A particle in a floor plan of ten rectangles

· · A · · ·
· · B · · ·
C D E F G H
· · I J · ·

The columns are 2, 3, 3, 2, 3 and 3 wide, and the rows, from the top, 4, 1, 2 and 2 high. Bound the lowest eigenvalue λ of the continuum −∇² in the lettered region, with ψ = 0 on its walls. Where is the coarse lower bound's slack?

Bounds are rounded outwards (lower ones down, upper ones up). Gaps come from the printed bounds.

Enlarging the region lowers λ, so the enclosing 16×9 box gives λ ≥ π²(1/256 + 1/81) ≥ 0.1604. Rounding it into a disc of the same area 57 also lowers it (Faber–Krahn), so λ ≥ 2.4048²π/57 ≥ 0.3187. Along a wall-to-wall chord of length ℓ, the kinetic energy is at least π²/ℓ² per unit probability. Summed over the axis-parallel chords through a point, 1/ℓ² is 1/256 + 1/81 = 337/20736 in E; 1/81 + 1/25 = 106/2025 in I; 1/256 + 1/16 = 17/256 in F; 1/25 + 1/16 = 41/400 in J; 1/81 + 1/9 = 10/81 in A and B; 1/256 + 1/4 = 65/256 in C, D, G and H. So λ ≥ 337π²/20736 ≥ 0.1604.

The inscribed 5×4 rectangle EFIJ gives λ ≤ 41π²/400 ≤ 1.012. A better trial state mixes the normalized ground states of three rectangles, each extended by zero: u₁ on EFIJ (5×4, level 1.012), u₂ on ABEI (3×9, level 1.219) and u₃ on CDEFGH (16×2, level 2.506). Where they overlap, (∫uᵢuⱼ, ∫∇uᵢ·∇uⱼ) is (0.381, 0.198) for u₁u₂; (0.415, 0.273) for u₁u₃; (0.268, 0.0432) for u₂u₃. These are rounded to the safe side, and ψ = 10u₁ + 6u₂ + u₃ has ∫ψ² ≥ 194.236 and ∫|∇ψ|² ≤ 177.3284, so λ ≤ 0.9130.

Hersch's method gives each shared edge its own number p, and adds p∫ψ² over that edge to the energy on one side and −p∫ψ² on the other, which changes nothing in total. Each rectangle then separates into intervals with these Robin coefficients at their ends (∞ at walls), and λ is at least the lowest rectangle's level. The table gives each interval's two coefficients and its ground state, with rounded constants and coordinates measured within the rectangle, and adds up the exact levels, each rounded down.

rectangle | x ends: ground state | y ends: ground state | level ≥
A | (∞, ∞): sin(πx/3) | (−0.62, ∞): sinh(0.611(4−y)) | 1.096 − 0.373 = 0.723
B | (∞, ∞): sin(πx/3) | (−0.61, 0.62): sinh(0.606(1−y) + 2.2) | 1.096 − 0.368 = 0.728
C | (∞, −1.33): sinh(1.32x) | (∞, ∞): sin(πy/2) | −1.733 + 2.467 = 0.734
D | (1.33, −1.32): sinh(1.32x + 2.8) | (∞, ∞): sin(πy/2) | −1.743 + 2.467 = 0.724
E | (1.32, 0.45): sin(0.597x + 0.42) | (0.27, 0.61): cos(0.605y − 0.42) | 0.356 + 0.365 = 0.721
F | (−0.45, 1.32): sinh(0.319(2−x) + 0.25) | (0.23, ∞): sin(0.909(2−y)) | −0.102 + 0.826 = 0.724
G | (−1.32, 1.32): exp(−1.32x) | (∞, ∞): sin(πy/2) | −1.743 + 2.467 = 0.724
H | (−1.32, ∞): sinh(1.32(3−x)) | (∞, ∞): sin(πy/2) | −1.740 + 2.467 = 0.727
I | (∞, 0.23): sin(0.639x) | (∞, −0.27): sin(0.561y) | 0.408 + 0.314 = 0.722
J | (−0.23, ∞): sin(0.603(2−x)) | (∞, −0.23): sin(0.603y) | 0.363 + 0.363 = 0.726

Hence λ ≥ 0.721, set by E. Subdividing tightens this. Each row below uses the optimal p on its grid for the lower bound, and Rayleigh–Ritz with piecewise biquadratic functions for the upper one. Graded parts grow as 1:3:5:… from both ends.

parts per side | numbers p | functions | lower | upper | gap/upper | time
1 | 10 | 21 | 0.723 | 0.808 | 11% | 5 ms
2 equal | 60 | 121 | 0.739 | 0.797 | 7.3% | 10 ms
4 equal | 280 | 561 | 0.762 | 0.791 | 3.7% | 20 ms
8 equal | 1200 | 2401 | 0.775 | 0.789 | 1.8% | 80 ms
8 graded | 1200 | 2401 | 0.7813 | 0.7872 | 0.75% | 80 ms
16 graded | 4960 | 9921 | 0.7852 | 0.7870 | 0.23% | 0.4 s

The certificate's 0.721 closes 86% of the gap between Faber–Krahn's 0.3187 and the upper bound 0.7870.

With undivided rectangles, the best p makes all 10 levels equal, and their Lagrange multipliers act as probabilities. On the best trial state the 10 inequalities have a total slack of 0.7870 − 0.723 ≈ 0.064. The shares, uncertified, are:

rectangle | multiplier | trial probability | slack
E | 48.7% | 48.4% | 70.8%
I | 19.0% | 21.5% | 5.7%
F | 11.5% | 11.4% | 11.7%
J | 7.9% | 7.9% | 1.1%
B | 8.1% | 6.7% | 6.8%
A | 3.1% | 3.0% | 0.1%
D | 1.4% | 0.9% | 2.7%
G | 0.3% | 0.2% | 1.1%
the other two together | <0.1% | <0.1% | <0.1%